Weighted cluster bounds for the pair-hopping model on the square lattice of coupled ladders at n = 1

Spin-½ electrons move on an infinite two-dimensional lattice with sites A and B in each cell. Each cell's bonds, with the far end's cell offset in brackets, are of three types:
  α (in ladders): A–B, with t = 1, W = −2
  β (in ladders): A–A(0,1), B–B(0,1), with t = 1, W = −2
  γ (between ladders): B–A(1,0), with t = 0.8, W = −1.28
Each site has four bonds.

  H = Σ_bonds [−t T_ij − W P_ij],

with T_ij = Σ_σ (c†_iσ c_jσ + h.c.) and P_ij = c†_i↑ c†_i↓ c_j↓ c_j↑ + h.c. There is n = 1 electron per site, and e is the ground-state energy per site. How well do clusters of 2 to 8 sites bound e from below?

Bounds are rounded outwards (lower ones down, upper ones up). Unless stated otherwise, gaps and percentages come from the printed numbers.

Single bonds. First write H as a sum of two-site operators h.
  α, 1 per cell: h = −T_12 + 2 P_12. With N = 0 to 4 electrons the lowest levels are 0, −1, −2, −1 and 0.
  β, 2 per cell: the same h as α.
  γ, 1 per cell: h = −0.8 T_12 + 1.28 P_12. The levels are 0, −0.8, −1.28, −0.8 and 0.
The minima add, so e ≥ [−2 + 2 × (−2) − 1.28]/2 = −3.6400.

Upper bounds come from trial states. Uncorrelated sites, filled at random, have energy 0. A Hartree–Fock state with no appreciable local spins and about equal densities on all sites gives e ≤ −1.3018. Separate strips holding 7/8 of the bonds, in matrix-product states of bond dimension 120, give e ≤ −1.8823. A gap is the distance from a lower bound to −1.8823, relative to the energy 1.8823 gained over the uncorrelated sites.

Anderson's clusters. Averaging a ground state over the lattice's symmetries keeps its energy and gives equivalent terms equal means. All sites are equivalent. So if a cluster operator h has the same total coefficient, for each type of term, as one cell of H, then 2e = ⟨h⟩, which is at least the lowest level λ of h over all sectors of particle number and Sᶻ. Particle–hole symmetry makes a chemical potential unnecessary. A cluster's means refer to the lowest state of h, or to a mixture if there are several. Several clusters (I, II, …) may share h, and then their λ add. In equal sharing, each of them counts once for every symmetric copy that it has per cell. The table gives the lower bound on e when each total is shared equally, and when the shares are optimized. Sites are named by position, so B10 is site B of cell (1,0).
row | sites | shape | bonds | largest sector | equal weights | optimized | gap | seconds
(a) | A00 B00 A01; B00 B01 A10 | path; path | 1α 1β; 1β 1γ | 9 | −2.7477 | −2.7338 | 45% | 0.1
(b) | A00 B00 B01 A10 | star | 1α 1β 1γ | 36 | −2.5620 | −2.5620 | 36% | <0.1
(c) | A00 B00 A01 B01 A10 | 4-ring, one dangling site | 2α 2β 1γ | 100 | −2.5134 | −2.4589 | 31% | 0.1
(d) | B00 A01 B01 B02 A11 | star | 1α 2β 1γ | 100 | −2.2917 | −2.2917 | 22% | <0.1
(e) | A00 B00 A01 B01 A10 A11 | two 4-rings | 2α 3β 2γ | 400 | −2.5016 | −2.4307 | 29% | 0.3
(f) | A00 B00 A01 B01 B02 A11 | 4-ring, two dangling sites | 2α 3β 1γ | 400 | −2.3243 | −2.2548 | 20% | 0.4
(g) | A00 B00 A01 B01 A02 B02 A11 | two 4-rings, one dangling site | 3α 4β 1γ | 1225 | −2.2912 | −2.1986 | 17% | 1
(h) | A00 B00 A01 B01 A02 B02 A10 A11 | three 4-rings | 3α 5β 2γ | 4900 | −2.3062 | −2.1930 | 17% | 32
(i) | B01 A10 B10 A11 B11 A12 B12 A21 | two 4-rings, two dangling sites | 3α 4β 2γ | 4900 | −2.2404 | −2.1782 | 16% | 4
With equal weights (e), (f) and (h) each lose to some smaller cluster. Optimized, (g) with 7 sites beats every equal-weight row. At equal size, optimized (d) beats (c), (f) beats (e) and (i) beats (h) despite having fewer bonds.

Number the sites as listed, from 1. Row (a) has bonds α 12, β 13 in I and β 12, γ 13 in II. Its optimized weights round to
  h on I = −T_12 − 1.38 T_13 + 2 P_12 + 2.58 P_13.
  h on II = −0.62 T_12 − 0.8 T_13 + 1.42 P_12 + 1.28 P_13.
With 0, 1, 2, … electrons the lowest levels are about 0.00, −1.70, −3.433, −3.20, −3.433, −1.70, 0.00 on I; 0.00, −1.01, −2.035, −1.91, −2.035, −1.01, 0.00 on II. The proved minima give e ≥ [−3.4327 − 2.0350]/2 ≥ −2.7339. Keeping more decimals of the minima gives −2.7338.

Row (e) has bonds α 12 34, β 13 24 56, γ 25 46. Its optimized weights round to
  h = −(T_12 + T_34)/2 − 0.62 T_13 − 1.29 T_24 − 0.09 T_56 − 0.8(T_25 + T_46)/2 + 2(P_12 + P_34)/2 + 0.78 P_13 + 3.16 P_24 + 0.06 P_56 + 1.28(P_25 + P_46)/2.
The levels are about 0.00, −1.64, −3.74, −4.30, −4.70, −4.79, −4.861, −4.79, −4.70, −4.30, −3.74, −1.64, 0.00. The proved minimum gives e ≥ −4.8613/2 ≥ −2.4307.

Row (f) has bonds α 12 34, β 13 24 45, γ 46. Its optimized weights round to
  h = −0.32 T_12 − 0.68 T_34 − 0.29 T_13 − 0.72 T_24 − 0.99 T_45 − 0.8 T_46 + 0.35 P_12 + 1.65 P_34 + 0.35 P_13 + 1.9 P_24 + 1.75 P_45 + 1.28 P_46.
The levels are about 0.00, −1.64, −3.71, −3.99, −4.36, −4.42, −4.509, −4.42, −4.36, −3.99, −3.71, −1.64, 0.00. The proved minimum gives e ≥ −4.5095/2 ≥ −2.2548.

Row (i) has bonds α 23 45 67, β 24 35 46 57, γ 14 58. In its certificate, h is the sum over rows of the coefficient times the average of the operators.
operators | equal share | mean at equal shares (uncertified) | optimized coefficient, rounded
T_ij on α bonds, total −1:
  T_23, T_67 | 2/3 | 0.04 | −0.45
  T_45 | 1/3 | 0.08 | −0.55
P_ij on α bonds, total 2:
  P_23, P_67 | 2/3 | −0.67 | 0.3
  P_45 | 1/3 | −0.43 | 1.7
The terms that leave no choice add −2(T_24 + T_35 + T_46 + T_57)/4 − 0.8(T_14 + T_58)/2 + 4(P_24 + P_35 + P_46 + P_57)/4 + 1.28(P_14 + P_58)/2.
The levels are about 0.00, −1.20, −2.84, −3.31, −3.93, −4.07, −4.27, −4.30, −4.358, −4.30, −4.27, −4.07, −3.93, −3.31, −2.84, −1.20, 0.00. The proved minimum gives e ≥ −4.3580/2 = −2.1790. A separate certificate, not shown, has less rounded coefficients, and its own minimum over all particle numbers gives −2.1782. Equal weights let ⟨P_45⟩ exceed ⟨P_23⟩ by 0.24, and the optimum brings both to about −0.54.

Reweighting (i) gains 0.0622, or 17% of its gap at equal weights. By the unrounded bounds of separate runs, reweighting only P_ij gives 87% of that gain and only T_ij gives 1%.

The gap 0.2959 of (i) splits among the terms of H by the difference of their uncertified means:
term | coefficient per site | mean in the bound | in the best trial state | part of the gap
T_ij on α bonds | −0.5 | 0.0781 | 0.0145 | 0.032
T_ij on β bonds | −1 | 0.0747 | 0.0200 | 0.055
T_ij on γ bonds | −0.4 | 0.0806 | 0.0127 | 0.027
P_ij on α bonds | 1 | −0.5379 | −0.5822 | −0.044
P_ij on β bonds | 2 | −0.5814 | −0.5579 | 0.047
P_ij on γ bonds | 0.64 | −0.5180 | −0.2377 | 0.179

Result: −2.1782 ≤ e ≤ −1.8823, a gap of 16%. The lower bound comes from the separate certificate for row (i). The best mean-field energy found, −1.3018, is too high by 0.5805 to 0.8764.